A few dressed operators in place of all of T1 and T2: 8 electrons in 6 orbitals of ketene with its C2–O bond stretched to 1.30 Å

Ketene (C₂H₂O, SMILES C=C=O, with its heavy atoms numbered from the left), with its C2–O bond stretched from 1.16 to 1.30 Å. It lies in the yz plane. Bond lengths in Å: C1–C2 1.29. We keep 8 electrons in 6 delocalized RHF/6-31G orbitals, named by their main parts, and freeze the other 14. Filled in the mean field: 1 = sp(O), 2 = px(O) + πx(C1–C2), 3 = πy(C2–O), 4 = px(O) − πx(C1–C2). Empty: 5 = πy*(C2–O), 6 = πx*(C1–C2).

H = Σ h_pq E_pq + ½ Σ (pq|rs)(E_pq E_rs − δ_qr E_ps), where E_pq = a_p†a_q + b_p†b_q, and a and b annihilate up and down electrons. Our bounds are for this finite model, defined by these rounded integrals, with h_pq = h_qp, (pq|rs) = (qp|rs) = (rs|pq) and all others zero. All energies are in millihartree.
h11 = −4699, h22 = −3808, h33 = −3985, h44 = −2868, h55 = −3145, h66 = −2523, h24 = −739, h26 = −153, h35 = 606, h46 = −618
(11|11) = 867, (11|22) = 558, (11|33) = 618, (11|44) = 374, (11|55) = 444, (11|66) = 316, (22|22) = 523, (22|33) = 509, (22|44) = 394, (22|55) = 456, (22|66) = 399, (33|33) = 595, (33|44) = 364, (33|55) = 489, (33|66) = 360, (44|44) = 407, (44|55) = 384, (44|66) = 416, (55|55) = 554, (55|66) = 448, (66|66) = 493
(12|12) = 72, (13|13) = 87, (14|14) = 42, (15|15) = 44, (16|16) = 18, (23|23) = 22, (24|24) = 138, (25|25) = 13, (26|26) = 77, (34|34) = 10, (35|35) = 143, (36|36) = 7, (45|45) = 9, (46|46) = 118, (56|56) = 17
(11|24) = 218, (11|26) = 87, (11|35) = −203, (11|46) = 139, (22|24) = 110, (22|26) = 12, (22|35) = −69, (22|46) = 106, (33|24) = 131, (33|26) = 22, (33|35) = −117, (33|46) = 114, (44|24) = −3, (44|26) = 15, (44|35) = −7, (44|46) = −11, (55|24) = 18, (55|26) = −48, (55|35) = 28, (55|46) = 86, (66|24) = −55, (66|26) = −47, (66|35) = 55, (66|46) = 5
(12|14) = 55, (12|16) = 33, (13|15) = −60, (14|16) = 27, (23|25) = −6, (23|34) = 11, (23|36) = 3, (23|45) = −11, (23|56) = −11, (24|26) = 58, (24|35) = −107, (24|46) = 73, (25|34) = −10, (25|36) = −9, (25|45) = −1, (25|56) = −6, (26|35) = −71, (26|46) = −30, (34|36) = 6, (34|45) = −3, (35|46) = −29, (36|45) = 1, (36|56) = 6, (45|56) = 9

Can we bound the energy E of the lowest singlet to within 0.15 with a few well-chosen sums of cubic operators? The variational 2-RDM (two-electron reduced density matrix) lower bound, or bootstrap, is a semidefinite program. Its unknowns are the one- and two-body moments (expectation values), and it minimizes ⟨H⟩ under conditions that the true state meets. The moments that it finds, the minimizer, need not be those of any state. They can be taken real, and averaged over spin rotations and the changes of orbitals' signs that leave H unchanged. We start with the sum rules ⟨N⟩ = 8, ⟨E_pq N⟩ = 8⟨E_pq⟩ and ⟨S²⟩ = 0, and with ⟨O†O⟩ ≥ 0 for every O that removes two electrons (the P condition), adds two (Q) or moves one (G). The three-index conditions T1 and T2 are large, so we impose them only on a few chosen operators, such as eigenvectors of their matrices at the current minimizer. Each can give a separate inequality, or a row of a small matrix, which covers their combinations too. At each step we try further conditions, shortlist them by their results, and from that list keep the cheapest that meets the target, or else the cheapest that gains at least nine tenths as much as the best.

For orbital 1, say, α1 = a1†a1, β1 = b1†b1, α1′ = 1 − α1, n1 = E11, m1 = 2 − n1, S1 is its spin, and z1 projects on zero occupation. A configuration lists the number of electrons in each orbital. The upper bound comes from a trial state, here the lowest singlet eigenvector, at −17868.188. Its main configurations, with their weights rounded down, are 222200 92.5%, 222002 2.4%, 220220 2.1%, 211211 1.0%, 212102 0.40%, 221210 0.38%. Numbers are computed in floating point unless they are called proved. Proved bounds are rounded outwards. Unproved energies and gains can be off by 1 in their last digit, as we round them so that they add up. Working uses the printed numbers, an expectation value given without working uses the unrounded moments, and a 0 may be a small number rounded.

Step 1. P, Q and G give −17869.557, which leaves a gap of 1.369. We show a few of the moments, rounded, in units of 10⁻⁵. We mostly pick ones that differ a lot from the trial state's, or that a test below depends on.
moment | meaning | trial state | minimizer
m3n5 | holes in πy(C2–O) times electrons in πy*(C2–O) | 11232 | 11937
m4n5 | holes in orbital 4 times electrons in πy*(C2–O) | 728 | 1269
n5n6 | electrons in πy*(C2–O) times electrons in πx*(C1–C2) | 2149 | 2676
S2·S3 | spin correlation of orbital 2 and πy(C2–O) | −224 | −420
S2·S5 | spin correlation of orbital 2 and πy*(C2–O) | 175 | 322
E53² | a pair from πy(C2–O) to πy*(C2–O) | −28909 | −29740
E62² | a pair from orbital 2 to πx*(C1–C2) | −9990 | −11694
Against the trial state, the minimizer changes the terms of H that move no electrons by +2.74. Among the others, it saves most on moving a pair from orbital 2 to πx*(C1–C2) (−1.31), then a pair from πy(C2–O) to πy*(C2–O) (−1.19), then a pair from orbital 4 to πx*(C1–C2) (−0.72).

Erdahl's T1 condition is ⟨O†O + OO†⟩ ≥ 0 for any sum O of products of three annihilators. The three-body terms cancel. T2 is like T1, but for products of a creator followed by two annihilators.
We count one eigenvector for each spin multiplet, and mark the quartets with a star. T1's lowest eigenvalues are −430, −350, −205, −164, −146, −131, −100, −64. T2's lowest eigenvalues are −644, −544, −448*, −355, −323, −300, −250, −246. The lowest eigenvector of T2 begins 0.46 a5†b6a4 + 0.32 a5†b5a5 + 0.29 b5†b6b4 − 0.28 a4†b5a4 + 0.26 b6†b6b5. These terms carry 54% of its weight, and on their own give ⟨O†O + OO†⟩ = 7808, so the small terms are what makes it negative.

To find the numbered tests, we scan thousands of simple three-index inequalities at the minimizer, and pick a few that it breaks, favouring short ones with a large estimated gain.

(1) This tests the amplitude for moving a pair from πy*(C2–O) to πx*(C1–C2) with the T2 operators u = b6†a3a5 and v = b5†a3a6, writing (u,v) for ⟨u†v + vu†⟩.
(u,u) = ⟨α3α5β6′ + α3′α5′β6⟩ = ⟨α5 − α3′α5 + α3′β6 − α5β6⟩ = 3545 − 3388 + 546 − 755 = −52, which is already impossible
(v,v) = ⟨α3β5′α6 + α3′β5α6′⟩ = ⟨α6 + α3′β5 − α3′α6 − β5α6⟩ = 4139 + 2581 − 497 − 755 = 5468
(u,v) = ⟨−a6†b6†b5a5⟩ = −310
For O = 20u + v, (O,O) = 400(−52) + 5468 + 40(−310) = −27732, which is impossible. The trial state gives 17731.

T2′ extends T2 by letting each of its two squares add its own single annihilators, on any of the same orbitals, to O. Three sets in braces give the orbitals for each of O's three factors. Eigenvectors halfway to the trial state are taken at the mean of its moments and the minimizer's. Hastings's perturbative operators are [T, a_p] for empty p and [T†, a_p] for filled p, where T = ½ Σ (pi|qj) E_pi E_qj/(ε_i + ε_j − ε_p − ε_q), over filled i, j and empty p, q, has the double excitations of first-order perturbation theory, and ε is the diagonal of the Fock matrix.
A condition's cost is its number of Lagrange multipliers: one for an equation or inequality, and r(r + 1)/2 for each spin block with r rows, which makes 2034 for P, Q and G. Its gain is the rise in the bound when we add it and solve again.
To search for good orbitals for a type of condition, we estimate the gains of many choices, solve with up to three of the most promising, and list the best. Other candidates may just take the orbitals of a numbered test. In all we solve with 13 conditions, and list 12.
condition | cost | gain
lowest T1 eigenvector | 1 | 0.119
(1) with any coefficients | 3 | 0.024
6 lowest T1 eigenvectors as separate inequalities | 6 | 0.265
6 lowest T2 eigenvectors as separate inequalities | 6 | 0.222
12 lowest T2 eigenvectors as separate inequalities | 12 | 0.256
6 lowest T2 eigenvectors as one matrix | 16 | 0.242
6 lowest T2 eigenvectors halfway to the trial state as one matrix | 16 | 0.364
6 lowest T1 eigenvectors as one matrix | 21 | 0.302
6 lowest T1 eigenvectors halfway to the trial state as one matrix | 21 | 0.330
T2 on {4,6}†{3,5}{3,5} | 39 | 0.052
T2′ on the commutators [H, a_p] | 171 | 0.000
T2′ on the perturbative operators | 171 | 0.000
We keep the 6 lowest T2 eigenvectors halfway to the trial state as one matrix, and the gap falls to 1.005.

Step 2.
moment | meaning | trial state | minimizer
z3 | πy(C2–O) empty | 2350 | 2452
S2·S3 | spin correlation of orbital 2 and πy(C2–O) | −224 | −329
S5·S6 | spin correlation of πy*(C2–O) and πx*(C1–C2) | −157 | −256
E53² | a pair from πy(C2–O) to πy*(C2–O) | −28909 | −29648
E62² | a pair from orbital 2 to πx*(C1–C2) | −9990 | −11423

T1's lowest eigenvalues are −113, −71, −59, −43, −35, −25, −19, −7.2. T2's lowest eigenvalues are −169, −165, −153, −143, −135, −128, −119, −108. The lowest eigenvector of T2 begins 0.39 a5†b6a4 − 0.31 a5†a6b4 + 0.25 a3†a5b3 + 0.25 a2†a6b3 + 0.20 a5†b5a3. These terms carry 41% of its weight, and on their own give ⟨O†O + OO†⟩ = 497.

(2) This tests the amplitude for moving two electrons from orbital 4 and πy*(C2–O) to πy(C2–O) and πx*(C1–C2) with the T2 operators u = b3†a3a5, v = b2†a2a5 and w = b4†a3a6.
(u,u) = ⟨α3β3′α5 + α3′β3α5′⟩ = ⟨α3′ − α3′β3′ − α3′α5 + β3′α5⟩ = 3355 − 2452 − 3349 + 2507 = 61
(v,v) = ⟨α2β2′α5 + α2′β2α5′⟩ = ⟨α2′ − α2′β2′ − α2′α5 + β2′α5⟩ = 1210 − 373 − 311 + 484 = 1010
(w,w) = ⟨α3β4′α6 + α3′β4α6′⟩ = ⟨α3′ − α3′β4′ − α3′α6 + β4′α6⟩ = 3355 − 121 − 443 + 2827 = 5618
(u,v) = ⟨−a2†b3†b2a3⟩ = −219
(u,w) = ⟨−a6†b3†b4a5⟩ = 482
(v,w) = 0
For O = 14u + 3v − w, (O,O) = 196(61) + 9(1010) + 5618 + 84(−219) − 28(482) − 6(0) = −5228, which is impossible. The trial state gives 2140. Mixing in 5228/7368 ≈ 71% of the trial state would repair it, so alone it can close at most that much of the gap.

condition | cost | gain
lowest T1 eigenvector | 1 | 0.100
(2) alone | 1 | 0.029
6 lowest T1 eigenvectors as separate inequalities | 6 | 0.110
6 lowest T2 eigenvectors as separate inequalities | 6 | 0.163
6 lowest T1 eigenvectors as one matrix | 21 | 0.136
6 lowest T1 eigenvectors halfway to the trial state as one matrix | 21 | 0.187
6 lowest T2 eigenvectors as one matrix | 21 | 0.173
6 lowest T2 eigenvectors halfway to the trial state as one matrix | 21 | 0.242
6 lowest T2 eigenvectors in one matrix with those kept | 67 | 0.214
T1 on {3,5}{3,5}{2,4,6} | 84 | 0.023
We keep the 6 lowest T2 eigenvectors halfway to the trial state as one matrix, and the gap falls to 0.763.

Step 3. The unit is now 10⁻⁴.
moment | meaning | trial state | minimizer
m4 | holes in orbital 4 | 581 | 598
n5 | electrons in πy*(C2–O) | 664 | 683
m3n6 | holes in πy(C2–O) times electrons in πx*(C1–C2) | 214 | 186
E53² | a pair from πy(C2–O) to πy*(C2–O) | −2891 | −2943
E64² | a pair from orbital 4 to πx*(C1–C2) | −3047 | −3112

T1's lowest eigenvalues are −6.3, −4.8, −4.4, −2.8, −2.4, −1.2. T2's lowest eigenvalues are −11, −9.4, −9.3, −7.9, −7.3*, −6.8, −6.8, −6.6*. The lowest eigenvector of T2 begins 0.37 a6†b6a6 − 0.28 a2†b3a3 − 0.25 a2†a6b4 − 0.25 a2†b4a4 + 0.22 a6†a6b4. These terms carry 39% of its weight, and on their own give ⟨O†O + OO†⟩ = 128.

condition | cost | gain
lowest T1 eigenvector | 1 | 0.019
lowest T2 eigenvector | 1 | 0.103
6 lowest T1 eigenvectors as separate inequalities | 6 | 0.044
6 lowest T2 eigenvectors as separate inequalities | 6 | 0.107
6 lowest T2 eigenvectors as one matrix | 16 | 0.167
6 lowest T1 eigenvectors as one matrix | 21 | 0.063
6 lowest T2 eigenvectors in one matrix with those kept | 139 | 0.242
T2′ on the perturbative operators | 171 | 0.000
We keep the 6 lowest T2 eigenvectors in one matrix with those kept, and the gap falls to 0.521.

Step 4. The unit is now 10⁻⁵.
moment | meaning | trial state | minimizer
m4 | holes in orbital 4 | 5810 | 5493
n6 | electrons in πx*(C1–C2) | 8103 | 7783
z3 | πy(C2–O) empty | 2350 | 2362
S3·S5 | spin correlation of πy(C2–O) and πy*(C2–O) | −1308 | −1345
E62E53 | electrons from orbital 2 to πx*(C1–C2) and from πy(C2–O) to πy*(C2–O) | 18999 | 19809
Against the trial state, the minimizer changes the terms of H that move no electrons by −0.66. Among the others, it saves most on moving two electrons from orbital 2 and πy(C2–O) to πy*(C2–O) and πx*(C1–C2) (−1.06).

T1's lowest eigenvalues are −24, −22, −15, −11, −7.4, −0.4. T2's lowest eigenvalues are −50, −43, −41, −38, −38, −34, −33*, −32. The lowest eigenvector of T2 begins 0.46 b3†b5b3 + 0.37 a3†a5b3 + 0.28 a3†b6a4 − 0.28 a4†b4a3 + 0.26 a3†b3a3. These terms carry 57% of its weight, and on their own give ⟨O†O + OO†⟩ = 25794.

(3) This tests the amplitude for moving two electrons from orbital 4 and πy*(C2–O) to πy(C2–O) and πx*(C1–C2) with the T2 operators u = b3†a3a5, v = b2†a2a5 and w = b4†a3a6.
(u,u) = ⟨α3β3′α5 + α3′β3α5′⟩ = ⟨α3′ − α3′β3′ − α3′α5 + β3′α5⟩ = 3286 − 2362 − 3277 + 2380 = 27
(v,v) = ⟨α2β2′α5 + α2′β2α5′⟩ = ⟨α2′ − α2′β2′ − α2′α5 + β2′α5⟩ = 1179 − 296 − 314 + 435 = 1004
(w,w) = ⟨α3β4′α6 + α3′β4α6′⟩ = ⟨α3′ − α3′β4′ − α3′α6 + β4′α6⟩ = 3286 − 141 − 476 + 2565 = 5234
(u,v) = ⟨−a2†b3†b2a3⟩ = −146
(u,w) = ⟨−a6†b3†b4a5⟩ = 231
(v,w) = 0
For O = 20u + 3v − w, (O,O) = 400(27) + 9(1004) + 5234 + 120(−146) − 40(231) − 6(0) = −1690, which is impossible. The trial state gives 2531. So alone it can close at most 1690/4221 ≈ 40% of the gap.

condition | cost | gain
lowest T1 eigenvector | 1 | 0.007
lowest T2 eigenvector | 1 | 0.056
(3) alone | 1 | 0.001
6 lowest T1 eigenvectors as separate inequalities | 6 | 0.021
6 lowest T2 eigenvectors as separate inequalities | 6 | 0.081
6 lowest T1 eigenvectors as one matrix | 21 | 0.030
6 lowest T2 eigenvectors as one matrix | 21 | 0.098
6 lowest T2 eigenvectors in one matrix with those kept | 256 | 0.146
We keep the 6 lowest T2 eigenvectors in one matrix with those kept, and the gap falls to 0.375.

Step 5. The unit is now 10⁻⁴.
moment | meaning | trial state | minimizer
m4n5 | holes in orbital 4 times electrons in πy*(C2–O) | 73 | 86
n5n6 | electrons in πy*(C2–O) times electrons in πx*(C1–C2) | 215 | 230
S4·S5 | spin correlation of orbital 4 and πy*(C2–O) | −9 | −12
E62E53 | electrons from orbital 2 to πx*(C1–C2) and from πy(C2–O) to πy*(C2–O) | 1900 | 1920
E63E54 | electrons from πy(C2–O) to πx*(C1–C2) and from orbital 4 to πy*(C2–O) | −739 | −772

T1's lowest eigenvalues are −2.3, −1.6, −1.0, −0.3. T2's lowest eigenvalues are −3.2, −3.0, −2.8*, −2.7, −2.7, −2.4, −2.3, −2.1. The lowest eigenvector of T2 begins 0.52 b3†b5b3 + 0.33 a3†a5b3 − 0.25 a5†b5a5 + 0.21 a6†a6b5 − 0.21 b2†b4b3. These terms carry 53% of its weight, and on their own give ⟨O†O + OO†⟩ = 2594.

condition | cost | gain
4 lowest T1 eigenvectors as separate inequalities | 4 | 0.028
3 lowest T1 eigenvectors halfway to the trial state as one matrix | 6 | 0.028
6 lowest T2 eigenvectors as separate inequalities | 6 | 0.069
4 lowest T1 eigenvectors as one matrix | 10 | 0.028
6 lowest T2 eigenvectors as one matrix | 16 | 0.073
12 lowest T2 eigenvectors as one matrix | 51 | 0.090
6 lowest T2 eigenvectors in one matrix with those kept | 384 | 0.153
We keep the 6 lowest T2 eigenvectors in one matrix with those kept, and the gap falls to 0.222.

Step 6. The unit is now 10⁻⁶.
moment | meaning | trial state | minimizer
m4 | holes in orbital 4 | 58096 | 60049
z1 | sp(O) empty | 363 | 384
S3·S5 | spin correlation of πy(C2–O) and πy*(C2–O) | −13077 | −11955
E64² | a pair from orbital 4 to πx*(C1–C2) | −304712 | −309524
E61E14 | electrons from sp(O) to πx*(C1–C2) and from orbital 4 to sp(O) | 41 | −56

T1's lowest eigenvalues are −233, −214, −110, −59. T2's lowest eigenvalues are −229, −218, −197, −192*, −192, −169, −146, −128*. The lowest eigenvector of T1 begins 0.64 b6a6b2 + 0.39 b5a5b2 + 0.36 b6a6b4 − 0.24 b6a4b2 + 0.24 a6b4b2. These terms carry 81% of its weight, and on their own give ⟨O†O + OO†⟩ = 23912.

(4) This tests the amplitude for moving an electron from orbital 4 to πx*(C1–C2) with the T2 operators u = b1†a1b4 and v = b1†a1b6.
(u,u) = ⟨α1β1′β4 + α1′β1β4′⟩ = ⟨β1′ − α1′β1′ + α1′β4′ − β1′β4′⟩ = 384 − 384 + 5 − 10 = −5, which is already impossible
(v,v) = ⟨α1β1′β6 + α1′β1β6′⟩ = ⟨α1′ − α1′β1′ − α1′β6 + β1′β6⟩ = 384 − 384 − 65 + 70 = 5
(u,v) = ⟨−b6†b4α1′ + b6†b4β1′⟩ = −(−8) + (−18) = −10
For O = 2u + v, (O,O) = 4(−5) + 5 + 4(−10) = −55, which is impossible. The trial state gives 0.

Braces limit O to some orbitals.
condition | cost | gain
lowest T1 eigenvector | 1 | 0.008
lowest T2 eigenvector | 1 | 0.007
(4) alone | 1 | 0.000
4 lowest T1 eigenvectors as separate inequalities | 4 | 0.016
6 lowest T2 eigenvectors as separate inequalities | 6 | 0.029
4 lowest T1 eigenvectors as one matrix | 10 | 0.017
6 lowest T2 eigenvectors as one matrix | 16 | 0.031
T1 on {2,4,6} | 37 | 0.000
6 lowest T2 eigenvectors in one matrix with those kept | 538 | 0.068
We keep the 6 lowest T2 eigenvectors in one matrix with those kept, and the gap falls to 0.154.

We stop here, at our limit of six steps.

These six additions cost 1354, and fall short of the target. Leaving out each addition in turn would lose 0.000, 0.000, 0.000, 0.000, 0.000 and 0.068. For comparison, P, Q and G would leave 0.723 with all of T1 at a cost of 2695, or 0.025 with all of T2′ at a cost of 30201.

For the conditions that we kept, the Lagrange multipliers write H as a constant plus terms with nonnegative expectation values (a sum-of-squares certificate, too long to print). Rounding them and the trial state, checking in exact arithmetic and rounding the result outwards proves −17868.342 ≤ E ≤ −17868.187.
Evaluating the certificate in the trial state shows where the remaining gap is, rounded so as to add up: 0.007 in P, 0.034 in Q, 0.007 in G, 0.008 in step 5's addition and 0.098 in step 6's addition. The other conditions have under 0.001 each.